Valence bonds for a Heisenberg magnet on a graph of six sites and nine bonds

Site i has spin sᵢ and spin vector Sᵢ (ħ = 1). Enclose the lowest level E₀ of total spin 0, for
  (a) H = 2S₁·S₂ + 2S₁·S₃ + S₂·S₄ + S₂·S₅ + S₃·S₄ + S₃·S₅ + 2S₄·S₅ + S₄·S₆ + S₅·S₆, with all spins 1/2
  (b) H = 3S₁·S₂ + 3S₁·S₃ + 2S₂·S₄ + 2S₂·S₅ + 2S₃·S₄ + 2S₃·S₅ + S₄·S₅ + 2S₄·S₆ + 2S₅·S₆, with all spins 1/2
  (c) H = S₁·S₂ + S₁·S₃ + S₂·S₄ + S₂·S₅ + S₃·S₄ + S₃·S₅ + S₄·S₅ + S₄·S₆ + S₅·S₆, with all spins 1/2
  (d) H = S₁·S₂ + S₁·S₃ + S₂·S₄ + 2S₂·S₅ + 2S₃·S₄ + S₃·S₅ + 2S₄·S₅ + S₄·S₆ + S₅·S₆, with all spins 1/2

Bounds, including those on percentages, are rounded outwards (lower ones down, upper ones up). Percentages come from the rounded numbers as printed.

(a) Let (i j) be the singlet ↑ᵢ↓ⱼ − ↓ᵢ↑ⱼ. A basis is a = (1 2)(3 4)(5 6), b = (1 6)(2 3)(4 5), c = (1 2)(3 6)(4 5), d = (1 4)(2 3)(5 6), e = (1 6)(2 5)(3 4). The operator Tᵢⱼ = ½ − 2Sᵢ·Sⱼ is 1 minus the swap, and crossed bonds reduce by (1 3)(2 4) = (1 2)(3 4) + (1 4)(2 3). It turns a, b, c, d, e into
  T₁₂: 2a, −c, 2c, −a, −a
  T₁₃: a + d, b + c, b + c, a + d, −a − b − c − d
  T₂₄: a + d, b + e, −a − b − d − e, a + d, b + e
  T₂₅: −e, −e, a + b + c + d + e, a + b + c + d + e, 2e
  T₃₄: 2a, −e, −a, −a, 2e
  T₃₅: a + c, b + e, a + c, −a − b − c − e, b + e
  T₄₅: −c, 2b, 2c, −b, −b
  T₄₆: a + c, b + d, a + c, b + d, −a − b − c − d
  T₅₆: 2a, −d, −a, 2d, −a
Here H = 3 + K/2 with K = −2T₁₂ − 2T₁₃ − T₂₄ − T₂₅ − T₃₄ − T₃₅ − 2T₄₅ − T₄₆ − T₅₆, and
  Ka = −13a − 3d + e
  Kb = −9b
  Kc = −2b − 13c
  Kd = b − 7d
  Ke = 6a + 3b + 3c + 3d − 6e

The characteristic polynomial is x⁵ + 48x⁴ + 894x³ + 8056x² + 35073x + 58968 = (x + 7)(x + 9)(x + 13)(x² + 19x + 72). The lowest root is −19/2 − √73/2 ≈ −13.7720. Hence E₀ = −7/4 − √73/4 ≈ −3.8860. The best single pairing, (1 3)(2 6)(4 5), has −3, so resonance supplies about 23% of E₀.

(b) Here H = 19/4 + K/2 with K = −3T₁₂ − 3T₁₃ − 2T₂₄ − 2T₂₅ − 2T₃₄ − 2T₃₅ − T₄₅ − 2T₄₆ − 2T₅₆, and
  Ka = −23a − 3c − 5d + 2e
  Kb = −11b
  Kc = −3b − 17c
  Kd = −b − 13d
  Ke = 10a + 2b + 5c + 5d − 12e

The characteristic polynomial is x⁵ + 76x⁴ + 2242x³ + 32212x² + 226141x + 622336 = (x + 11)(x + 13)(x + 17)(x² + 35x + 256). The lowest root is −35/2 − √201/2 ≈ −24.5887. Hence E₀ = −4 − √201/4 ≈ −7.5444. The best single pairing, (1 3)(2 4)(5 6), has −21/4, so resonance supplies about 30% of E₀.

(c) Here H = 9/4 + K/2 with K = −T₁₂ − T₁₃ − T₂₄ − T₂₅ − T₃₄ − T₃₅ − T₄₅ − T₄₆ − T₅₆, and
  Ka = −10a − c − 2d + e
  Kb = −6b
  Kc = −b − 8c
  Kd = −6d
  Ke = 4a + b + 2c + 2d − 6e

The characteristic polynomial is x⁵ + 36x⁴ + 508x³ + 3520x² + 12000x + 16128 = (x + 6)²(x + 8)(x² + 16x + 56). The lowest root is −8 − 2√2 ≈ −10.8284. Hence E₀ = −7/4 − √2 ≈ −3.1642. The best single pairing, (1 3)(2 5)(4 6), has −9/4, so resonance supplies about 29% of E₀.

(d) Here H = 3 + K/2 with K = −T₁₂ − T₁₃ − T₂₄ − 2T₂₅ − 2T₃₄ − T₃₅ − 2T₄₅ − T₄₆ − T₅₆, and
  Ka = −12a − 2d + 2e
  Kb = −8b + 2e
  Kc = −2b − 11c − d − e
  Kd = −c − 7d − e
  Ke = 4a + 2b + 2c + 2d − 10e

The characteristic polynomial is x⁵ + 48x⁴ + 904x³ + 8352x² + 37872x + 67488 = (x² + 18x + 76)(x³ + 30x² + 288x + 888). At x = −13.76 − u, x³ + 30x² + 288x + 888 is −(u³ + 11.28u² + 30.4128u + 0.0373…), which has no zero for u ≥ 0, and at x = −13.75 it has the other sign, about 0.27. The factor x² + 18x + 76 first vanishes at −9 − √5 ≈ −11.24. So the lowest root lies between −13.76 and −13.75. Hence −3.88 ≤ E₀ ≤ −3.875. The best single pairing, (1 6)(2 5)(3 4), has −3, so resonance supplies between 22% and 23% of E₀.